Cutting linear [3]phenylene into fragments: lower bounds in the extended Hubbard model

The molecule is C₁₈H₁₀, with the SMILES C1=CC=C2C(=C1)C1=CC3=C4C=CC=CC4=C3C=C21. Its 18 carbons, numbered in that order, have one π orbital each, and the 22 bonds are 1–2–3–4–5–6, 7–8–…–18, 1–6, 4–18, 5–7, 7–18, 9–16 and 10–15. The Hamiltonian is H = −t Σ hᵢⱼ + U Σ nᵢ↑nᵢ↓ + V Σ (nᵢ − 1)(nⱼ − 1), where hᵢⱼ = Σσ (c†ᵢσ cⱼσ + h.c.) hops along a bond. Here t = 1, U = 4 and V = 1.5 on the bonds, so energies are in units of t.

We bound E₀, the lowest energy of this finite lattice model with 18 π electrons, using interacting pieces of at most six atoms.

Bounds are rounded outwards (lower ones down, upper ones up). Gaps and percentages come from the printed numbers.

From above, the best determinant found, which breaks spin symmetry with |n↑ − n↓| up to 0.55, gives −13.393 and a matrix-product state of bond dimension 200 gives E₀ ≤ −15.414, with a hopping energy of −22.8. For a lower bound, put xᵢ = nᵢ − 1 and qᵢ = xᵢ²/2. Since Σxᵢ = 0, the on-site terms equal 4Σqᵢ. If H is cut into pieces, E₀ is at least the sum of their lowest eigenvalues, each taken over all electron numbers N and spins S (Anderson's bound).

Start with the bonds. Each term is shared equally among those of the 22 pieces that contain it. Like pieces share a row.

piece | how many | N, S | energy ≥
−h₁₂ + 2(q₁ + q₂) + (3/2)x₁x₂ | 6 | 2, 0 | −1.7656
−h₃₄ + 2q₃ + (4/3)q₄ + (3/2)x₃x₄ | 8 | 2, 0 | −1.9185
−h₄₅ + (4/3)(q₄ + q₅) + (3/2)x₄x₅ | 8 | 2, 0 | −2.0851

So E₀ ≥ −6×1.7656 − 8×1.9185 − 8×2.0851 = −42.6224. The pieces' ground states disagree: ⟨q₄⟩ is 0.240 in {3, 4} but 0.260 in {4, 18} (the symmetry-averaged trial state has 0.186). Moving a little of a term to the piece where it contributes the higher energy raises the sum.

The next table tunes the shares, then adds a free-electron piece that spans the whole graph (its minimum is −Σ|one-electron levels|), and then lets overlapping pieces trade terms Sᵢ·Sⱼ, xᵢxⱼ and longer hops that cancel in the sum.

pieces | how many | atoms in each | equal | tuned | free piece | trades | gap/hopping energy | seconds
bonds | 22 | 2 | −42.63 | −42.53 | −24.63 | −24.63 | 40% | 1.4
stars (an atom and its neighbours) | 18 | 3–4 | −22.55 | −19.43 | −19.11 | −19.09 | 16% | 2.2
connected triples | 34 | 3 | −26.01 | −23.42 | −20.30 | −20.04 | 20% | 3.5
squares and hexagons | 5 | 4–6 | −21.99 | −20.22 | −19.11 | −18.94 | 15% | 9.2
connected sets of four | 56 | 4 | −25.80 | −19.32 | −19.02 | −18.11 | 12% | 18
bonds with all their neighbours | 22 | 4–6 | −22.65 | −18.81 | −18.55 | −17.10 | 7.4% | 26

For the bonds with all their neighbours, the three steps remove 53%, 4% and 20% of the equal shares' gap. The connected sets of four end above the squares and hexagons, although the latter have up to six atoms.

Here is a whole certificate on the bonds with all their neighbours, with the shares from the column “free piece” rounded. Four pieces are left with no terms. Copies are images under the symmetries of H. A piece's slack is its mean in the symmetry-averaged trial state less its bound.

piece | copies | N, S | energy ≥ | slack
−0.35h₁₂ − 0.4h₂₃ − 0.05h₃₄ + 0.55q₁ + 2.15q₂ + 1.35q₃ − 0.05q₄ + 0.55x₁x₂ + 0.8x₂x₃ + 0.3x₃x₄ | 4 | 4, 0 | −0.681 | 0.110
−0.15h₁₂ − 0.1(h₁₆ + h₂₃) + 0.8(q₁ + q₂) + 0.1(q₃ + q₆) + 0.4x₁x₂ + 0.2(x₁x₆ + x₂x₃) | 2 | 4, 0 | −0.314 | 0.063
−0.3(h₁₆ + h₄₅) − 0.65h₅₆ − 0.25h₅₇ + 0.5q₁ + 0.35(q₄ + q₇) + 3.05q₅ + 2.45q₆ + 0.5x₁x₆ + 0.7x₄x₅ + 1.15x₅x₆ + 0.75x₅x₇ | 4 | 5, 1/2 | −1.094 | 0.224
−0.05(h₃₄ + h₄,₁₈ + h₅₆ + h₅₇) − 0.1h₄₅ + 0.1(q₃ + q₆) + 0.45(q₄ + q₅) + 0.05(q₇ + q₁₈) + 0.05(x₃x₄ + x₅x₆) + 0.2x₄x₅ + 0.1(x₄x₁₈ + x₅x₇) | 2 | 6, 0 | −0.201 | 0.077
−0.05h₄₅ − 0.15(h₄,₁₈ + h₅₇ + h₇₈ + h₁₇,₁₈) − 0.3h₇,₁₈ + 0.05(q₄ + q₅) + 1.6(q₇ + q₁₈) + 0.5(q₈ + q₁₇) − 0.1x₄x₅ + 0.3(x₄x₁₈ + x₅x₇) + 0.45(x₇x₈ + x₁₇x₁₈) + 0.7x₇x₁₈ | 2 | 6, 0 | −0.585 | 0.183
−0.15(h₄,₁₈ + h₇,₁₈ + h₁₆,₁₇) − 0.35h₁₇,₁₈ + 0.15q₄ + 0.2(q₇ + q₁₆) + 1.5q₁₇ + 1.6q₁₈ + 0.35(x₄x₁₈ + x₁₆x₁₇) + 0.4x₇x₁₈ + 0.7x₁₇x₁₈ | 4 | 4, 0 or 6, 0 | −0.612 | 0.157
−0.15(h₁₂ + h₁₂,₁₃) − 0.2(h₁₆ + h₂₃ + h₁₁,₁₂ + h₁₃,₁₄) − 0.25(h₃₄ + h₄₅ + h₅₆ + h₁₀,₁₁ + h₁₀,₁₅ + h₁₄,₁₅) − 0.4(h₄,₁₈ + h₅₇ + h₇,₁₈ + h₉,₁₀ + h₉,₁₆ + h₁₅,₁₆) − 0.35(h₇₈ + h₈₉ + h₁₆,₁₇ + h₁₇,₁₈) | 1 | free | −6.964 | 0.691

So E₀ ≥ −4×0.681 − 2×0.314 − 4×1.094 − 2×0.201 − 2×0.585 − 4×0.612 − 6.964 = −18.712. The slacks of all copies add up to 3.301, which is this certificate's gap up to rounding, and 27% of that lies in the piece on {1, 4, 5, 6, 7} and its images. The best entry in the table of all the cuts gives −17.10 ≤ E₀ ≤ −15.414.